Weighted cluster bounds for the t–J model on a two-dimensional net with triangles and four sites per cell at n = 3/4

Spin-½ electrons move on an infinite two-dimensional lattice with sites A, B, C and D in each cell, and the operators c are projected so that no site is doubly occupied. Each cell's bonds, with the far end's cell offset in brackets, are of five types:
  α: A–B, A–D
  β: A–C
  γ: B–C, C–D
  δ: A–B(1,0), A–D(1,1)
  ζ: B–D(0,1)
Coordination numbers are 5 for A, 4 for B and D, and 3 for C.

  H = Σ_bonds [−t T_ij + J(S_i·S_j − (1/4) n_i n_j)],

with T_ij = Σ_σ (c†_iσ c_jσ + h.c.), n_i = n_i↑ + n_i↓ and S_i the spin at i. Here t = 1 and J = 2. There are n = 3/4 electrons per site, or 3 per cell, and e is the ground-state energy per site. How well do clusters of 2 to 10 sites bound e from below?

Bounds are rounded outwards (lower ones down, upper ones up), and levels are rounded down unless marked “about”; a tiny safety margin can shift even round values. Unless stated otherwise, gaps and percentages come from the printed numbers.

Single bonds. Sharing each site's terms equally among its bonds writes H − μ Σ n_i, with μ = −3.5, as a sum of two-site operators h.
  α, 2 per cell (1 = A, 2 = B): h = −T_12 + 2 S_1·S_2 − 0.5 n_1 n_2 + 0.7 n_1 + 0.875 n_2. With N = 0 to 2 electrons the lowest levels are 0, −0.2164 and −0.425.
  β, 1 per cell (1 = A, 2 = C): h = −T_12 + 2 S_1·S_2 − 0.5 n_1 n_2 + 0.7 n_1 + (7/6) n_2. The levels are 0, 14/15 − (1/30)√949 ≥ −0.0936 and −2/15.
  γ, 2 per cell (1 = B, 2 = C): h = −T_12 + 2 S_1·S_2 − 0.5 n_1 n_2 + 0.875 n_1 + (7/6) n_2. The levels are 0, 49/48 − (1/48)√2353 ≥ 0.0102 and 1/24.
  δ, 2 per cell (1 = A, 2 = B): the same h as α.
  ζ, 1 per cell (1 = B, 2 = D): h = −T_12 + 2 S_1·S_2 − 0.5 n_1 n_2 + 0.875(n_1 + n_2). The levels are 0, −0.125 and −0.25.
A cell has ⟨Σ n_i⟩ = 3, so e ≥ [2 × (−0.425) − 0.1334 + 2 × (0) + 2 × (−0.425) − 0.25 − 3.5 × 3]/4 ≥ −3.1459.

Upper bounds come from trial states. Uncorrelated sites, filled at random, have energy −0.5625. A Fermi sea with one fixed spin direction on each site (a net spin of 0.12 per site) gives e ≤ −1.2814. Separate strips holding 11/12 of the bonds, in matrix-product states of bond dimension 120, give e ≤ −1.7789. A gap is the distance from a lower bound to −1.7789, relative to the energy −0.5625 + 1.7789 = 1.2164 gained over the uncorrelated sites.

Anderson's clusters. Averaging a ground state over the lattice's symmetries keeps its energy and gives equivalent terms equal means. The equivalent sites are B ~ D. So if a cluster operator h has the same total coefficient, for each type of term, as one cell of H − μ Σ n_i, then 4e − 3μ = ⟨h⟩, which is at least the lowest level λ of h over all sectors of particle number and Sᶻ. Each bound has its own best μ, and a cluster's means refer to a mixture of the lowest states of h with the right density. Several clusters (I, II, …) may share h, and then their λ add. In equal sharing, each of them counts once for every symmetric copy that it has per cell. The table gives the lower bound on e when each total is shared equally, and when the shares are optimized. Sites are named by position, so B10 is site B of cell (1,0).
row | sites | shape | bonds | largest sector | equal weights | optimized | gap | seconds
(a) | A00 B00 C00; A00 B10 D11 | triangle; triangle | 1α 1β 1γ; 2δ 1ζ | 6 | −2.6121 | −2.5704 | 65% | <0.1
(b) | A00 B00 C00 D11; A00 C00 B10 D11 | triangle, one dangling site; triangle, one dangling site | 1α 1β 1γ 1δ; 1β 2δ 1ζ | 12 | −2.5327 | −2.4889 | 58% | 0.2
(c) | A00 B00 C00 D01; A00 A10 B10 C10 | triangle, one dangling site; triangle, one dangling site | 1α 1β 1γ 1ζ; 1α 1β 1γ 1δ | 12 | −2.4470 | −2.3165 | 44% | 0.1
(d) | A00 B00 C00 B10 D11 | two triangles | 1α 1β 1γ 2δ 1ζ | 30 | −2.4116 | −2.4115 | 52% | <0.1
(e) | A00 A10 B10 C10 D11 | two triangles | 1α 1β 1γ 2δ 1ζ | 30 | −2.3470 | −2.1522 | 31% | 0.1
(f) | A00 B00 C00 D00 B10 D11 | three triangles | 2α 1β 2γ 2δ 1ζ | 90 | −2.1277 | −2.1223 | 28% | 0.1
(g) | A00 B00 C00 D00 B10 C10 D11 | three triangles, one dangling site | 2α 1β 3γ 2δ 1ζ | 210 | −2.0625 | −2.0423 | 22% | 0.3
(h) | A00 B00 C00 B10 A11 B11 C11 D11 | four triangles | 3α 2β 3γ 2δ 1ζ | 560 | −2.2267 | −2.0079 | 19% | 1
(i) | A00 B00 C00 D00 A10 B10 C10 D11 | four triangles | 3α 2β 3γ 2δ 1ζ | 560 | −2.0844 | −1.9751 | 16% | 0.7
(j) | A00 B00 C00 D00 A10 B10 C10 D10 D11 | five triangles | 4α 2β 4γ 2δ 1ζ | 1680 | −2.1381 | −1.9580 | 15% | 2
(k) | A00 B00 C00 A01 C01 D01 A11 B11 C11 D11 | four triangles, two 7-rings | 4α 3β 4γ 2δ 1ζ | 4200 | −2.1884 | −2.1512 | 31% | 4
(l) | A00 B00 C00 D00 A10 B10 C10 A11 C11 D11 | five triangles | 4α 3β 4γ 2δ 1ζ | 4200 | −2.0842 | −1.9646 | 15% | 2
With equal weights (h), (i), (j), (k) and (l) each lose to some smaller cluster. Optimized, (g) with 7 sites beats every equal-weight row.

Number the sites as listed, from 1. Row (a) has bonds α 12, β 13, γ 23 in I and δ 12 13, ζ 23 in II. Its optimized weights, at μ = 1.28, round to
  h on I = −2 T_12 − T_13 − 2 T_23 + 4 S_1·S_2 + 2 S_1·S_3 + 4 S_2·S_3 − n_1 n_2 − 0.5 n_1 n_3 − n_2 n_3 − 0.56 n_1 − 0.24 n_2 − 1.28 n_3.
  h on II = −2(T_12 + T_13)/2 − T_23 + 4(S_1·S_2 + S_1·S_3)/2 + 2 S_2·S_3 − (n_1 n_2 + n_1 n_3)/2 − 0.5 n_2 n_3 − 0.72 n_1 − 2.32(n_2 + n_3)/2.
With 0, 1, 2, … electrons the lowest levels are about 0.00, −4.05, −8.080, −8.080 on I; 0.00, −3.03, −6.042, −6.040 on II. The proved minima give e ≥ [−8.0801 − 6.0417 + 1.28 × 3]/4 ≥ −2.5705. A separate certificate, not shown, has less rounded coefficients, and its own minima over all particle numbers give −2.5704.

Row (e) has bonds α 23, β 24, γ 34, δ 13 15, ζ 35. Its optimized weights, at μ = −0.71, round to
  h = −2 T_23 − T_24 − 2 T_34 − 2.11 T_13 + 0.11 T_15 − T_35 + 4 S_2·S_3 + 2 S_2·S_4 + 4 S_3·S_4 + 3.9 S_1·S_3 + 0.1 S_1·S_5 + 2 S_3·S_5 − n_2 n_3 − 0.5 n_2 n_4 − n_3 n_4 − 1.1 n_1 n_3 + 0.1 n_1 n_5 − 0.5 n_3 n_5 + 0.88 n_1 − 0.17 n_2 + 1.07 n_3 + 0.35 n_5 + 0.71 n_4.
The levels are about 0.00, −3.34, −6.469, −6.478, −6.480, −5.97. The proved minimum gives e ≥ [−6.4801 − 0.71 × 3]/4 ≥ −2.1526. A separate certificate with less rounded coefficients gives −2.1522.

Row (f) has bonds α 12 14, β 13, γ 23 34, δ 15 16, ζ 56. Its optimized weights, at μ = −1.24, round to
  h = −2(T_12 + T_14)/2 − T_13 − 2(T_23 + T_34)/2 − 2(T_15 + T_16)/2 − T_56 + 4(S_1·S_2 + S_1·S_4)/2 + 2 S_1·S_3 + 4(S_2·S_3 + S_3·S_4)/2 + 4(S_1·S_5 + S_1·S_6)/2 + 2 S_5·S_6 − (n_1 n_2 + n_1 n_4)/2 − 0.5 n_1 n_3 − (n_2 n_3 + n_3 n_4)/2 − (n_1 n_5 + n_1 n_6)/2 − 0.5 n_5 n_6 + 1.24 n_1 + 0.65(n_2 + n_4)/2 + 1.83(n_5 + n_6)/2 + 1.24 n_3.
The levels are about 0.00, −2.04, −3.99, −4.42, −4.769, −4.769, −4.04. The proved minimum gives e ≥ [−4.7690 − 1.24 × 3]/4 ≥ −2.1223.

Row (i) has bonds α 12 14 56, β 13 57, γ 23 34 67, δ 16 18, ζ 68. In its certificate, at μ = −0.84, h is the sum over rows of the coefficient times the average of the operators.
operators | equal share | mean at equal shares (uncertified) | optimized coefficient, rounded
T_ij on α bonds, total −2:
  T_12, T_14 | 2/3 | 0.21 | −1.31
  T_56 | 1/3 | 0.45 | −0.69
T_ij on β bonds, total −1:
  T_13 | 1/2 | 0.15 | −1.08
  T_57 | 1/2 | 0.80 | 0.08
T_ij on γ bonds, total −2:
  T_23, T_34 | 2/3 | 0.03 | −1.08
  T_67 | 1/3 | 0.45 | −0.92
T_ij on δ bonds, total −2:
  T_16 | 1/2 | 0.33 | −1.53
  T_18 | 1/2 | 0.57 | −0.47
S_i·S_j on α bonds, total 4:
  S_1·S_2, S_1·S_4 | 2/3 | −0.22 | 2.47
  S_5·S_6 | 1/3 | −0.16 | 1.53
n_i n_j on α bonds, total −1:
  n_1 n_2, n_1 n_4 | 2/3 | 0.72 | −0.33
  n_5 n_6 | 1/3 | 0.35 | −0.67
S_i·S_j on β bonds, total 2:
  S_1·S_3 | 1/2 | 0.07 | 1.53
  S_5·S_7 | 1/2 | −0.11 | 0.47
n_i n_j on β bonds, total −0.5:
  n_1 n_3 | 1/2 | 0.76 | −0.66
  n_5 n_7 | 1/2 | 0.15 | 0.16
S_i·S_j on γ bonds, total 4:
  S_2·S_3, S_3·S_4 | 2/3 | −0.46 | 2.13
  S_6·S_7 | 1/3 | −0.16 | 1.87
n_i n_j on γ bonds, total −1:
  n_2 n_3, n_3 n_4 | 2/3 | 0.90 | −0.24
  n_6 n_7 | 1/3 | 0.35 | −0.76
S_i·S_j on δ bonds, total 4:
  S_1·S_6 | 1/2 | −0.15 | 2.44
  S_1·S_8 | 1/2 | −0.19 | 1.56
n_i n_j on δ bonds, total −1:
  n_1 n_6 | 1/2 | 0.54 | −0.67
  n_1 n_8 | 1/2 | 0.37 | −0.33
n_i on A, total 0.84:
  n_1 | 1/2 | 0.79 | 0.45
  n_5 | 1/2 | 0.55 | 0.39
n_i on B and D, total 1.68:
  n_2, n_4 | 1/2 | 0.93 | −0.03
  n_6 | 1/4 | 0.72 | 1.18
  n_8 | 1/4 | 0.56 | 0.53
n_i on C, total 0.84:
  n_3 | 1/2 | 0.97 | 0.43
  n_7 | 1/2 | 0.55 | 0.41
The terms that leave no choice add −T_68 + 2 S_6·S_8 − 0.5 n_6 n_8.
The levels are about 0.00, −2.12, −3.93, −4.65, −5.386, −5.383, −5.380, −5.379, −4.98. The proved minimum gives e ≥ [−5.3856 − 0.84 × 3]/4 = −1.9764. A separate certificate with less rounded coefficients gives −1.9751. Equal weights let ⟨T_57⟩ exceed ⟨T_13⟩ by 0.65, and the optimum brings both to about 0.47.

Reweighting (i) gains 0.1093, or 36% of its gap at equal weights. By the unrounded bounds of separate runs, reweighting only S_i·S_j gives 51% of that gain, only T_ij gives 14%, only n_i n_j gives 8% and only n_i gives 8%. Reweighting all but S_i·S_j gives 30%, all but T_ij gives 90%, all but n_i n_j gives 99% and all but n_i gives 97%.

The gap 0.1962 of (i) splits among the terms of H by the difference of their uncertified means:
term | coefficient per site | mean in the bound | in the best trial state | part of the gap
T_ij on α bonds | −0.5 | 0.31512 | 0.30282 | 0.0062
T_ij on β bonds | −0.25 | 0.47214 | 0.55711 | −0.0212
T_ij on γ bonds | −0.5 | 0.38290 | 0.34862 | 0.0171
T_ij on δ bonds | −0.5 | 0.35176 | 0.21656 | 0.0676
T_ij on ζ bonds | −0.25 | 0.36078 | 0.20270 | 0.0395
S_i·S_j on α bonds | 1 | −0.15310 | −0.15647 | −0.0034
n_i n_j on α bonds | −0.25 | 0.55596 | 0.55877 | −0.0007
S_i·S_j on β bonds | 0.5 | −0.12748 | −0.16100 | −0.0168
n_i n_j on β bonds | −0.125 | 0.46519 | 0.40366 | 0.0077
S_i·S_j on γ bonds | 1 | −0.22614 | −0.18039 | 0.0458
n_i n_j on γ bonds | −0.25 | 0.51737 | 0.50217 | 0.0038
S_i·S_j on δ bonds | 1 | −0.13603 | −0.07690 | 0.0591
n_i n_j on δ bonds | −0.25 | 0.54997 | 0.56810 | −0.0045
S_i·S_j on ζ bonds | 0.5 | −0.25242 | −0.24523 | 0.0036
n_i n_j on ζ bonds | −0.125 | 0.58159 | 0.64305 | −0.0077
These approximate parts add up to 0.1961.

Result: −1.9580 ≤ e ≤ −1.7789, a gap of 15%. The lower bound comes from row (j), by a separate certificate that is not shown. The best mean-field energy found, −1.2814, is too high by 0.4975 to 0.6766.